Casimir bounds for spins 3/2 on a polyhedron of 14 triangles and 1 hexagon

All 11 sites have spin s = 3/2. H = Σ J Sᵢ·Sⱼ over 24 bonds:
J = 1 on the path 1–2–…–11, 1–3, 1–4, 2–4, 2–7, 3–5, 4–6, 4–7, 5–8, 5–9, 6–8, 7–11, 8–10, 8–11, 9–11
Bound E₀, the lowest of its 4,194,304 energies, by splitting H into solvable pieces.

Bounds are rounded outwards (lower ones down, upper ones up). Gaps, the slack and its shares come from the printed numbers.

If H is a sum of pieces, E₀ is at least the sum of their lowest eigenvalues. S(A) sums the spins on the sites A, so S(A)² = Σ s(s+1) + 2Σ Sᵢ·Sⱼ. Two such spins of sizes a and b, coupled to c (written a ⊗ b → c), have S(A)·S(B) = [c(c+1) − a(a+1) − b(b+1)]/2. Images are under the 4 symmetries generated by (2 3)(5 7)(9 11) and (1 10)(2 9)(3 11)(4 8)(5 7).

Minimizing each bond, E₀ ≥ −24×(3/2)×(3/2 + 1) = −90. That would need S₄·S(1,2,3,5,6,7) = −6×3.75 = −22.5, below its minimum −15.

A star is a site with some of its neighbours. A linear program shares the couplings among stars:
  0.5 S₄·S(1,2,3,5,6,7) ≥ −0.5×(3/2)×(9 + 1) = −7.5; likewise S₈·S(5,6,7,9,10,11)
  0.5 S₅·S(3,4,6,8,9) ≥ −0.5×(3/2)×(15/2 + 1) = −6.375; likewise S₇·S(2,4,6,8,11)
  0.5 S₂·S(1,3,4,7) ≥ −0.5×(3/2)×(6 + 1) = −5.25; likewise S₃·S(1,2,4,5), S₉·S(5,8,10,11) and S₁₁·S(7,8,9,10)
  0.5 S₆·S(4,5,7,8) ≥ −0.5×(3/2)×(6 + 1) = −5.25
  0.5 S₁·S(2,3,4) ≥ −0.5×(3/2)×(9/2 + 1) = −4.125; likewise S₁₀·S(8,9,11)
Pairs in several pieces get their full J: 2×0.5 = 1 on 1–2, 1–4, 2–3, 2–4, 2–7, 4–5, 4–6, 5–6 (and pairs equivalent by symmetry). So E₀ ≥ −2×7.5 − 2×6.375 − 4×5.25 − 5.25 − 2×4.125 = −62.25. No weights do better: ⟨Sᵢ·Sⱼ⟩ = −3 on 1–2, 1–3, 2–3, 9–10, 9–11, 10–11; −2.25 on 1–4, 2–4, 2–7, 3–4, 3–5, 5–9, 7–11, 8–9, 8–10, 8–11; −2.8125 on 4–5, 4–7, 5–8, 7–8; −2.625 on 4–6, 5–6, 6–7, 6–8 obeys all such inequalities at this energy. But it makes S(1,2,3,4)² = 15 + 2×(−3×3 − 3×2.25) = −16.5, below its minimum 0.

Adding triangles and tetrahedra:
  0.5 S(1,2,3,4)² ≥ 0; likewise S(8,9,10,11)²
  0.5 S₅·S(3,4,9) ≥ −0.5×(3/2)×(9/2 + 1) = −4.125; likewise S₅·S(3,8,9), S₇·S(2,4,11) and S₇·S(2,8,11)
  0.25 S(4,5,6)² ≥ 0.25×(1/2)×(3/2) = 0.1875; likewise S(4,6,7)², S(5,6,8)² and S(6,7,8)²
Pairs in several pieces get their full J: 2×0.5 = 1 on 2–7, 4–5, 4–6, 5–6 (and pairs equivalent by symmetry). Subtract the squares' s(s+1) terms, 7×3.75 = 26.25. So E₀ ≥ −4×4.125 + 4×0.1875 − 26.25 = −42. Bicliques such as S(2,4)·S(1,3,7) gain nothing.

S(A)², S(B)² and S(A)·S(B) commute, so mixed pieces are solvable too, bonded or not:
  S₅·S(3,4,6,8,9) + 0.136 S(3,4,6,8,9)² is least at 3/2 ⊗ 11/2 → 4: (−9.75) + 0.136×35.75 = −4.888 [2 images]
  S₁·S(2,3,4) + 0.364 S(2,3,4)² is least at 3/2 ⊗ 3/2 → 0: (−3.75) + 0.364×3.75 = −2.385 [2 images]
  0.272 S₂·S₃ ≥ −0.272×(3/2)×(3/2 + 1) = −1.02; likewise S₉·S₁₁
  −0.272 S₂·S₆ ≥ −0.272×(3/2)×(3/2) = −0.612; likewise S₃·S₆, S₆·S₉ and S₆·S₁₁
  −0.272 S₂·S₈ ≥ −0.272×(3/2)×(3/2) = −0.612; likewise S₃·S₈, S₄·S₉ and S₄·S₁₁
  −0.272 S₂·S₁₁ ≥ −0.272×(3/2)×(3/2) = −0.612; likewise S₃·S₉
  0.456 S₄·S₆ ≥ −0.456×(3/2)×(3/2 + 1) = −1.71; likewise S₆·S₈
  −0.544 S₄·S₈ ≥ −0.544×(3/2)×(3/2) = −1.224
Pairs in several pieces get their full J: 0.728 + 0.272 = 1 on 2–3, 2–4; 0.272 − 0.272 = 0 on 2–6, 2–8, 2–11; 0.456 + 2×0.272 = 1 on 4–6; 2×0.272 − 0.544 = 0 on 4–8 (and pairs equivalent by symmetry). Subtract the squares' s(s+1) terms, 3.544×3.75 = 13.29. So E₀ ≥ −2×4.888 − 2×2.385 − 2×1.02 − 4×0.612 − 4×0.612 − 2×0.612 − 2×1.71 − 1.224 − 13.29 = −40.64.

Any state's mean energy bounds E₀ from above. A collinear state with 3, 4, 7, 8, 9 down frustrates 1–2, 3–4, 4–7, 5–6, 7–8, 8–9, 10–11 and gives −17×2.25 + 7×2.25 = −22.5. In a coupled state Sᵢ acts as gᵢS(A) (projection theorem), with g = 1 at first. Joining A to B adds the energy K times the product S(A)·S(B), where K = Σ J gᵢgⱼ over the bonds between them:
  Align S(1,7) to 3: g = 1/2.
  Align S(2,4) to 3: g = 1/2, inner bonds 1×2.25 = 2.25.
  Align S(3,6,9) to 9/2: g = 1/3.
  Align S(8,11) to 3: g = 1/2, inner bonds 1×2.25 = 2.25.
  S(3,6,9) with S₅, 9/2 ⊗ 3/2 → 3: product (12 − 24.75 − 3.75)/2 = −8.25, K = 3×1×(1/3) = 1, energy −8.25; g scales by (24.75 − 8.25)/12 = 11/8 and −3/8.
  S(1,7) with S(3,5,6,9), 3 ⊗ 3 → 6: product (42 − 12 − 12)/2 = 9, K = 2×1×(11/24)×(1/2) = 11/24, energy 4.125; g scales by 1/2 and 1/2.
  S(1,3,5,6,7,9) with S(2,4), 6 ⊗ 3 → 3: product (12 − 42 − 12)/2 = −21, K = 4×1×(1/4)×(1/2) + 3×1×(11/48)×(1/2) + 1×(−3/16)×(1/2) = 0.75, energy −15.75; g scales by (42 − 21)/12 = 7/4 and −3/4.
  S(1…7,9) with S₁₀, 3 ⊗ 3/2 → 9/2: product (24.75 − 12 − 3.75)/2 = 4.5, K = 1×(77/192) = 77/192, energy 231/128; g scales by (12 + 4.5)/24.75 = 2/3 and 1/3.
  S(1…7,9,10) with S(8,11), 9/2 ⊗ 3 → 3/2: product (3.75 − 24.75 − 12)/2 = −16.5, K = 1×(−7/32)×(1/2) + 3×1×(77/288)×(1/2) + 2×1×(7/24)×(1/2) + 2×1×(1/3)×(1/2) = 11/12, energy −15.125.
So E₀ ≤ 2×2.25 − 8.25 + 4.125 − 15.75 + 231/128 − 15.125 = −3673/128, with S = 3/2.

method | certified E₀ | relative gap to −31.276
24 bonds | ≥ −90.000 | 188%
+ 229 stars | ≥ −62.250 | 99.0%
+ 18 triangles and tetrahedra | ≥ −42.000 | 34%
+ 29 bicliques | ≥ −42.000 | 34%
19 pieces as above | ≥ −40.640 | 30%
best mixed pieces found on pairs, ≤ 6 connected sites, stars or bicliques (0.2 s) | ≥ −34.753 | 11%
SDP, ⟨O†O⟩ ≥ 0 for O linear in the spins (20 moments, <0.1 s) | ≥ −40.614 | 30%
SDP, O quadratic (456 moments, 0.4 s) | ≥ −32.168 | 2.9%
collinear | ≤ −22.500 | 28%
coupled | ≤ −28.695 | 8.3%
matrix-product state (80 multiplets kept, S = 3/2, 3 s) | ≤ −31.276 | 0

Uncertified ⟨Sᵢ·Sⱼ⟩, averaged over images, in the matrix-product state (coupled state in brackets): −0.88 (−0.38) on 1–2, −2.64 (−2.69) on 1–4, −2.29 (−2.31) on 2–3, 0.37 (−0.03) on 2–4, −2.49 (−2.63) on 2–7, −1.31 (−0.31) on 4–5, −2.31 (−2.31) on 4–6, 0.22 (−0.34) on 5–6. The last split's slack, −31.276 + 40.64 = 9.364, divides among its pieces by how far their means in that state (from unrounded correlations) exceed their minima:
piece | mean | minimum | share with images
−0.272 S₂·S₆ | −0.03 | −0.612 | 25%
−0.272 S₂·S₈ | −0.11 | −0.612 | 21%
S₁·S(2,3,4) + 0.364 S(2,3,4)² | −1.44 | −2.385 | 20%
0.456 S₄·S₆ | −1.05 | −1.71 | 14%
0.272 S₂·S₃ | −0.62 | −1.02 | 9%
S₅·S(3,4,6,8,9) + 0.136 S(3,4,6,8,9)² | −4.51 | −4.888 | 8%
−0.272 S₂·S₁₁ | −0.530 | −0.612 | 2%
−0.544 S₄·S₈ | −1.11 | −1.224 | 1%